Weighted clusters for the spin-1 bilinear-biquadratic model on the rectangular lattice, J = (0.8, 1), b = 0.2

Spins 1 sit on the infinite rectangular lattice (a square lattice of coupled chains). Its 2D cell has one site (A), and A(1,0) is A shifted by (1,0) cells. Each cell's two bonds form two symmetry classes:
class 1, J₁ = 0.8: A–A(1,0) (making chains)
class 2, J₂ = 1: A–A(0,1) (making chains)
H = Σ J [Sᵢ·Sⱼ + b (Sᵢ·Sⱼ)²] counts each bond once, with b = 0.2 and ħ = 1. Bound the ground-state energy per site, e.

Bounds are rounded outwards (lower ones down, upper ones up). Unless stated otherwise, gaps and percentages come from the printed numbers.

Let c₁, c₂ be the means of ⟨S·S⟩ over each class and q₁, q₂ those of ⟨(S·S)²⟩ over each class. Then e = 0.8 c₁ + c₂ + 0.16 q₁ + 0.2 q₂. One bond has S·S = −2, −1, 1 at total spin 0, 1, 2, with levels −0.96, −0.64, 0.96 in class 1; −1.2, −0.8, 1.2 in class 2. Term by term, e ≥ −0.96 − 1.2 = −2.1600.

Any state bounds e from above. These repeat a unit along the given cell vectors, perhaps with commuting or disjoint gates on top, so that interval arithmetic can evaluate them on the infinite lattice.
optimized unit | repeated by | e ≤
two unentangled spins | (1,1) (1,−1) | −1.08 + 10⁻⁶
one 10-site cluster | (3,−1) (1,3) | −1.2247
two 8-site clusters joined by four 3-site and two 2-site gates | (4,0) (0,4) | −1.3020

For Anderson's cluster bound, spread one cell's total couplings, 0.8 for c₁, 1 for c₂, 0.16 for q₁ and 0.2 for q₂, over the matching terms in a cluster, to make an operator W. Averaged over its symmetry copies, ⟨W⟩ = e in the ground state, so e ≥ λ for its lowest eigenvalue λ. The weights can be tuned, and other terms added with weights that cancel over equivalent places, since neither changes that average. These are six of 29 clusters tried with tuned weights, each the best trade-off of bound and simplicity in its size range, except V, picked as a weaker contrast:
I, A with three of its four neighbours: A, A(−1,0), A(0,1), A(0,−1)
II, A with its four neighbours: A, A(0,1), A(0,−1), A(1,0), A(−1,0)
III, A with its four neighbours and two further sites: A, A(0,1), A(0,−1), A(1,0), A(−1,0), A(0,2), A(0,−2)
IV, a class-2 bond with its six neighbours: A, A(0,1), A(0,−1), A(0,2), A(1,0), A(−1,0), A(1,1), A(−1,1)
V, a class-2 bond with two of its six neighbours and four further sites: A, A(0,1), A(0,−1), A(0,2), A(1,−1), A(−1,−1), A(1,2), A(−1,2)
VI, A with its four neighbours and five further sites: A, A(−1,0), A(1,0), A(0,1), A(0,−1), A(−1,1), A(−1,−1), A(−2,0), A(1,1), A(1,−1)

The table has certified lower bounds on e, with the number of free weights in brackets. The gap is from a row's best bound to the best trial state's energy, relative to 1.7820, that state's depth below the infinite-temperature energy 0.48.
cluster | sites | bonds by class | equal weights | tuned weights | added pair terms | added four-site terms | gap | seconds
I | 4 | 1+2 | −1.5693 | none free | none free | none free | 15% | <0.1
II | 5 | 2+2 | −1.4435 | none free | none free | none free | 7.9% | <0.1
III | 7 | 2+4 | −1.5497 | −1.4411 (2) | −1.4409 (4) | none free | 7.8% | 0.4
IV | 8 | 4+5 | −1.5032 | −1.4397 (4) | −1.4382 (6) | −1.4382 (9) | 7.6% | 0.8
V | 8 | 4+3 | −1.5684 | −1.5644 (2) | −1.5407 (4) | none free | 13% | 0.4
VI | 10 | 7+6 | −1.4617 | −1.4155 (12) | −1.3954 (34) | not run | 5.2% | 31
On VI, tuned weights close 29% of the gap from −1.4617 and added pair terms 13%. The 7 sites of III beat the 8 of V by 0.0998.

Number the sites of VI from 1 to 10. Each row's terms share its weight evenly.
for | terms | equal weight | mean in a ground state of that W | tuned weight
c₁ | 1–2 | 4/35 | −1.011 | 0.31
c₁ | 1–3 | 4/35 | −1.054 | 0.22
c₁ | 2–8 | 4/35 | −1.172 | 0.13
c₁ | 4–6, 5–7 | 8/35 | −1.268 | 0.07
c₁ | 4–9, 5–10 | 8/35 | −1.275 | 0.07
c₂ | 1–4, 1–5 | 1/3 | −1.262 | 0.52
c₂ | 2–6, 2–7 | 1/3 | −1.295 | 0.36
c₂ | 3–9, 3–10 | 1/3 | −1.381 | 0.12
q₁ | 1–2 | 4/175 | 1.983 | 0.05
q₁ | 1–3 | 4/175 | 2.022 | 0.03
q₁ | 2–8 | 4/175 | 2.121 | 0.02
q₁ | 4–6, 5–7 | 8/175 | 2.233 | 0.04
q₁ | 4–9, 5–10 | 8/175 | 2.237 | 0.02
q₂ | 1–4, 1–5 | 1/15 | 2.230 | 0.1
q₂ | 2–6, 2–7 | 1/15 | 2.266 | 0.07
q₂ | 3–9, 3–10 | 1/15 | 2.365 | 0.03
Equal weights let c₁ be −1.275 on 4–9 but −1.011 on the equivalent 1–2. Tuning gives these two terms the weights 0.035 and 0.31, and both means become −1.171 in a mixture of the tuned W's lowest states. For total Sᶻ = 0, 1, 2, 3, 4, W's lowest levels are −1.4160, −1.4160, −1.4160, −1.3535, −1.2608, and no other sector goes below the least of them. With these rounded weights, interval Cholesky factorization proves W ≥ −1.4160, so e ≥ −1.4160. The table's −1.4155 comes from a separate certificate, with the weights tuned to seven decimals.

That optimum still tells apart operators that the lattice makes equivalent. Added terms equalize the sets (a), (b) and (c) in turn, each the best of up to four tried, using eight of the 22 further free weights.
set | added terms | mean just before its turn | weight
(a) | S·S on 1–6, 1–7 | 0.928 | −0.139
(a) | S·S on 1–9, 1–10 | 0.887 | −0.149
(a) | S·S on 2–4, 2–5 | 0.944 | 0.148
(a) | S·S on 3–4, 3–5 | 0.966 | 0.137
(a) | S·S on 6–8, 7–8 | 0.986 | 0.003
(b) | S·S on 1–8 | 0.874 | −0.132
(b) | S·S on 2–3 | 0.876 | 0.011
(b) | S·S on 6–9, 7–10 | 0.935 | 0.121
(c) | S·S on 2–9, 2–10 | −0.886 | 0.057
(c) | S·S on 3–6, 3–7 | −0.934 | −0.002
(c) | S·S on 4–8, 5–8 | −0.942 | −0.055
The 16 earlier weights are now 0.365, 0.282, 0.092, 0.036, 0.025, 0.686, 0.257, 0.057, 0.059, 0.047, 0.02, 0.02, 0.014, 0.136, 0.048, 0.016. With this rounding, W ≥ −1.3964, so e ≥ −1.3964, a gain of 0.0196. With unrounded weights, the three steps bring 69.1%, 24.4% and 6.5% of the gain. The table's −1.3954 comes from a separate certificate, with all 34 free weights tuned to seven decimals.

The best lower bound is the table's entry for VI with added pair terms, whose certificate isn't printed. So −1.3954 ≤ e ≤ −1.3020, which is 0.2220 to 0.3154 below the unentangled state's −1.08. Diagonalizing 12 sites with periods (4,0) (1,3) gives an uncertified −1.3907.
uncertified mean | optimum of cluster VI | best trial state | difference × coefficient in e
c₁ | −1.1652 | −1.0879 | 0.0618
c₂ | −1.2522 | −1.1954 | 0.0568
q₁ | 2.1376 | 2.0630 | −0.0119
q₂ | 2.2353 | 2.1684 | −0.0134
The last column adds up to 0.0933, which differs from cluster VI's gap of 0.0934 owing to rounding.

Retuning cluster IV, without added terms, at other values of b gives these bounds, beside its uncertified means:
b | e ≥ | c₁ | c₂ | q₁ | q₂
−0.4 | −3.9312 | −1.18 | −1.29 | 2.28 | 2.43
−0.2 | −3.0868 | −1.19 | −1.29 | 2.25 | 2.39
0 | −2.2545 | −1.20 | −1.29 | 2.22 | 2.34
0.4 | −0.6509 | −1.18 | −1.25 | 2.11 | 2.17
0.6 | 0.0717 | −0.84 | −0.94 | 1.61 | 1.52
1 | 0.9682 | −0.51 | −0.67 | 1.16 | 1.11
Used as a trial state at another b, the original ground state has energy e + (0.8 q₁ + q₂)(b − 0.2), which can't be below that row's bound. Since e ≤ −1.3020, b = 0.6 gives 0.8 q₁ + q₂ ≥ (0.0717 + 1.3020)/0.4 ≥ 3.434 and b = −0.4 gives 0.8 q₁ + q₂ ≤ (−3.9312 + 1.3020)/(−0.6) ≤ 4.382.